An off-centre donor in a flat parabolic wire and a perpendicular magnetic field

The confinement has ω_x = 1, and B = 2 lies along z. In effective atomic units and without spin, H = ½(p + A)² + ½(x − 0.5)² − 1/r, with A = (0, 2x). Enclose E, the lowest level, in the 2D continuum.

Bounds, including intermediate ones, are rounded outwards (lower ones down, upper ones up), and each ε up to which W ≥ 0 is proved is rounded down. Gaps and percentages come from the printed numbers.

Expanded, H = H₀ − 1/r with H₀ = ½p² + 2.5x² − ½x + 2x p_y + 0.125. Its normal modes have Ω⁴ − 5Ω² = 0, or Ω = 0 and 2.236. So its spectrum starts at E₀ ≈ 1.118.

By the diamagnetic inequality, 0.49(p + A)² − 1/r ≥ −2/0.98. The rest of H is at least 0.073, so E ≥ −1.968. Giving 0.09p² to the attraction puts its level n = 1/2 at −2/0.18. Then H₀ − 0.09p² has Ω⁴ − 4.1Ω² = 0, or Ω = 0 and 2.025; and a classical minimum of −0.9, so it's at least 0.112. Together, E ≥ −11.000. From above, the trial function e^(−λr) with n, m = 1/2, 0 has ⟨H⟩ = 0.5λ² − 2λ + 0.125 + 1.875/λ², and λ = 2.3 gives E ≤ −1.475.

To prove E ≥ ε, show that H − ε has no negative eigenvalue. For a share t of the kinetic energy, write H − ε = [t(p² + λ²)/2 − 1/r] + W. The bracket is diagonal in the Sturmians, which are Coulomb functions with the common exponent λ and ⟨1/r⟩ = 1. Its entries are tλn − 1, with n = radial nodes + |m| + ½, so only the first few are negative. If W ≥ 0, then W ≥ WP(PWP)⁻¹PW for any projector P (Aronszajn), and with P on a few Sturmians that leaves a finite matrix. For one function φ, with w = ⟨s, Wφ⟩ on each Sturmian s, the determinant changes sign, so that one negative eigenvalue is lifted, if ⟨φ, Wφ⟩ + Σw²/(tλn − 1) < 0. Sturmians left out of a table have w = 0.

Take t = 0.16, λ = 7 and ε = −3.4. Then H₀ − 0.08p² has Ω⁴ − 4.2Ω² = 0, or Ω = 0 and 2.04939; and a classical minimum of −0.4, so it's at least 0.62469. That is at least ε + tλ²/2 = 0.52, so W ≥ 0. For the single Sturmian φ with n, m = 1/2, 0,
  Wφ = [2.94/r − 20.975 + 2.5x² − ½x + 2x p_y]φ.
The table has each operator's element between s and φ at λ = 1. By scaling, w is their sum with the weights −20.975/7 ≈ −2.99643, 2.5/7³ ≈ 0.00728863, −0.5/7² ≈ −0.0102041 and 2/7 ≈ 0.285714, plus 2.94 for s = φ.
s (n, m) | overlap | x² | x | x p_y | w | tλn − 1 | w²/(tλn − 1)
1/2, 0 | 1/2 | 3/8 | 0 | 0 | 1.4445 | −0.44 | −4.7422
3/2, 0 | −1/2 | −9/8 | 0 | 0 | 1.4900 | 0.68 | 3.2649
3/2, 1 | 0 | 0 | 3√2/8 | 0 | −0.0054115 | 0.68 | 4.31e-5
3/2, −1 | 0 | 0 | 3√2/8 | 0 | −0.0054115 | 0.68 | 4.31e-5
5/2, 0 | 0 | 9/8 | 0 | 0 | 0.0081997 | 1.8 | 3.74e-5
5/2, 1 | 0 | 0 | −√6/8 | 0 | 0.0031244 | 1.8 | 5.42e-6
5/2, −1 | 0 | 0 | −√6/8 | 0 | 0.0031244 | 1.8 | 5.42e-6
5/2, 2 | 0 | 5√6/16 | 0 | √6/8 | 0.093061 | 1.8 | 0.00481
5/2, −2 | 0 | 5√6/16 | 0 | −√6/8 | −0.081902 | 1.8 | 0.00373
7/2, 0 | 0 | −3/8 | 0 | 0 | −0.0027332 | 2.92 | 2.56e-6
7/2, 2 | 0 | −√30/16 | 0 | 0 | −0.0024951 | 2.92 | 2.13e-6
7/2, −2 | 0 | −√30/16 | 0 | 0 | −0.0024951 | 2.92 | 2.13e-6
The last column and ⟨φ, Wφ⟩ = 1.4445 add up to −0.024 < 0. That lifts the bracket's only negative entry, so E ≥ −3.4.

A mixture φ = Σ c·s does better, at t = 0.17, λ = 5 and ε = −1.94. Then H₀ − 0.085p² has Ω⁴ − 4.15Ω² = 0, or Ω = 0 and 2.037155; and a classical minimum of −17/30, so it's at least 0.45191. That covers ε + tλ²/2 = 0.185. With ⟨X⟩ for ⟨s, Xφ⟩ at λ = 5,
  w = ⟨s, Wφ⟩ = 4.15·n·c − 10.435⟨1⟩ + 2.5⟨x²⟩ − 0.5⟨x⟩ + 2⟨x p_y⟩.
s (n, m) | c | ⟨1⟩ | ⟨x²⟩ | ⟨x⟩ | ⟨x p_y⟩ | w | tλn − 1 | w²/(tλn − 1)
1/2, 0 | 15 | 2.0000 | 0.099000 | 0 | 0 | 10.503 | −0.575 | −191.85
3/2, 0 | −5 | −3.2000 | −0.39300 | 0 | 0 | 1.2845 | 0.275 | 5.9998
3/2, 1 | 0 | 0 | 0 | 0.70004 | 0 | −0.35002 | 0.275 | 0.446
3/2, −1 | 0 | 0 | 0 | 0.70004 | 0 | −0.35002 | 0.275 | 0.446
5/2, 0 | 1 | 1.5000 | 0.61500 | 0 | 0 | −3.7400 | 1.125 | 12.433
5/2, 1 | 0 | 0 | 0 | −0.79608 | 0 | 0.39804 | 1.125 | 0.141
5/2, −1 | 0 | 0 | 0 | −0.79608 | 0 | 0.39804 | 1.125 | 0.141
5/2, 2 | 0 | 0 | 0.30619 | 0 | 1.5309 | 3.8273 | 1.125 | 13.021
5/2, −2 | 0 | 0 | 0.30619 | 0 | −1.5309 | −2.2963 | 1.125 | 4.6871
7/2, 0 | 0 | −0.30000 | −0.47700 | 0 | 0 | 1.9380 | 1.975 | 1.9017
7/2, 1 | 0 | 0 | 0 | 0.36373 | 0 | −0.18187 | 1.975 | 0.0167
7/2, −1 | 0 | 0 | 0 | 0.36373 | 0 | −0.18187 | 1.975 | 0.0167
7/2, 2 | 0 | 0 | −0.30125 | 0 | −0.95851 | −2.6701 | 1.975 | 3.6098
7/2, −2 | 0 | 0 | −0.30125 | 0 | 0.95851 | 1.1639 | 1.975 | 0.686
9/2, 0 | 0 | 0 | 0.18600 | 0 | 0 | 0.46500 | 2.825 | 0.0765
9/2, 1 | 0 | 0 | 0 | −0.067082 | 0 | 0.033541 | 2.825 | 3.98e-4
9/2, −1 | 0 | 0 | 0 | −0.067082 | 0 | 0.033541 | 2.825 | 3.98e-4
9/2, 2 | 0 | 0 | 0.12807 | 0 | 0.23717 | 0.79452 | 2.825 | 0.223
9/2, −2 | 0 | 0 | 0.12807 | 0 | −0.23717 | −0.15417 | 2.825 | 0.00841
11/2, 0 | 0 | 0 | −0.030000 | 0 | 0 | −0.075000 | 3.675 | 0.00153
11/2, 2 | 0 | 0 | −0.021737 | 0 | 0 | −0.054343 | 3.675 | 8.04e-4
11/2, −2 | 0 | 0 | −0.021737 | 0 | 0 | −0.054343 | 3.675 | 8.04e-4
Here Σ cw = 147.4 and the last column sums to −148.0. Their total is negative, so E ≥ −1.94.

Now P takes all Sturmians with n ≤ N. The upper bound is Rayleigh–Ritz's in the same shells, with its own λ, and both are checked in interval arithmetic.
N | functions | λ | t | lower | upper | gap/binding | seconds, given λ
1/2 | 1 | 6.5 | 0.172 | −3.4 | −1.47 | 0.70 | 0.02
3/2 | 4 | 5.5 | 0.168 | −2.05 | −1.50 | 0.20 | 0.02
5/2 | 9 | 5.5 | 0.159 | −1.77 | −1.630 | 0.051 | 0.02
9/2 | 25 | 4 | 0.18 | −1.665 | −1.6497 | 0.0055 | 0.02
13/2 | 49 | 4 | 0.18 | −1.6535 | −1.65176 | 6.3e-4 | 0.02
19/2 | 100 | 5 | 0.16 | −1.652163 | −1.652064 | 3.6e-5 | 0.03
27/2 | 196 | 5 | 0.16 | −1.6520857 | −1.6520834 | 8.3e-7 | 0.08
With E₀ ≈ 1.11803399, the binding energy obeys 2.7701173 ≤ E₀ − E ≤ 2.7701197, and relative gaps use its lower end. The earlier lower bounds fall short of the best upper one by 11% (diamagnetic inequality), 337% (shared kinetic energy), 63% (one-function projection) and 10% (mixture). For a host like InP (mass 0.08, permittivity 12.5) the energy unit is 13.9 meV, so this level lies about 38.5 meV below E₀ at 19.3 T.

Perturbation theory from −2 adds 0.59375 at first order, and −0.2426 (|m| = 0), −21/1024 (|m| = 1) and −0.3172 (|m| = 2) at second order. Its total, −1.987, is below the best lower bound by 12% of the binding energy.

Keeping only the lowest angular momenta, at N = 19/2 and the same λ, with t searched afresh:
max abs(m) | its weight in ψ at N = 27/2 (uncertified) | lower | upper
0 | 0.9730 | −1.90 | −1.50
1 | 0.0036 | −1.88 | −1.51
2 | 0.0222 | −1.671 | −1.6435
3 | 2.1e-4 | −1.670 | −1.6443
4 | 8.4e-4 | −1.6545 | −1.65134

At N = 19/2 and λ = 5, a small t leaves more Sturmians with tλn < 1, and a large t makes W ≥ 0 fail sooner:
t | 1/(tλ) | W ≥ 0 is proved up to ε = | lower
0.02 | 10.0 | 0.845 | −1.697
0.04 | 5.00 | 0.570 | −1.65277
0.09 | 2.22 | −0.141 | −1.65227
0.16 | 1.25 | −1.376 | −1.652163
0.17 | 1.18 | −1.6731 | −1.6731

The best Ritz function's moments (uncertified), with the first trial's in brackets, are ⟨1/r⟩ ≈ 4.32 (4.60), ⟨x²⟩ ≈ 0.137 (0.142), ⟨y²⟩ ≈ 0.147 (0.142), ⟨x⟩ ≈ 0.0423 (0) and ⟨L_z⟩ ≈ 0.00726 (0).

Varying the offset, which leaves E₀ the same:
offset | binding at least | at most
0.05 | 2.8834 | 2.8836
0.3 | 2.8433 | 2.8435
0.5 | 2.7701 | 2.7702
0.65 | 2.6911 | 2.6914

The lowest level of H + gx is concave in g, and its slope is the mean ⟨x⟩. So the chords between lower bounds at ±g and E ≤ −1.6520834 enclose that mean.
g | lower at g | lower at −g | mean ≥ | ≤
0.1 | −1.6482915 | −1.6567573 | 0.0379 | 0.0468
0.01 | −1.6516670 | −1.6525131 | 0.0416 | 0.0430
0.002 | −1.6520013 | −1.6521705 | 0.0410 | 0.0436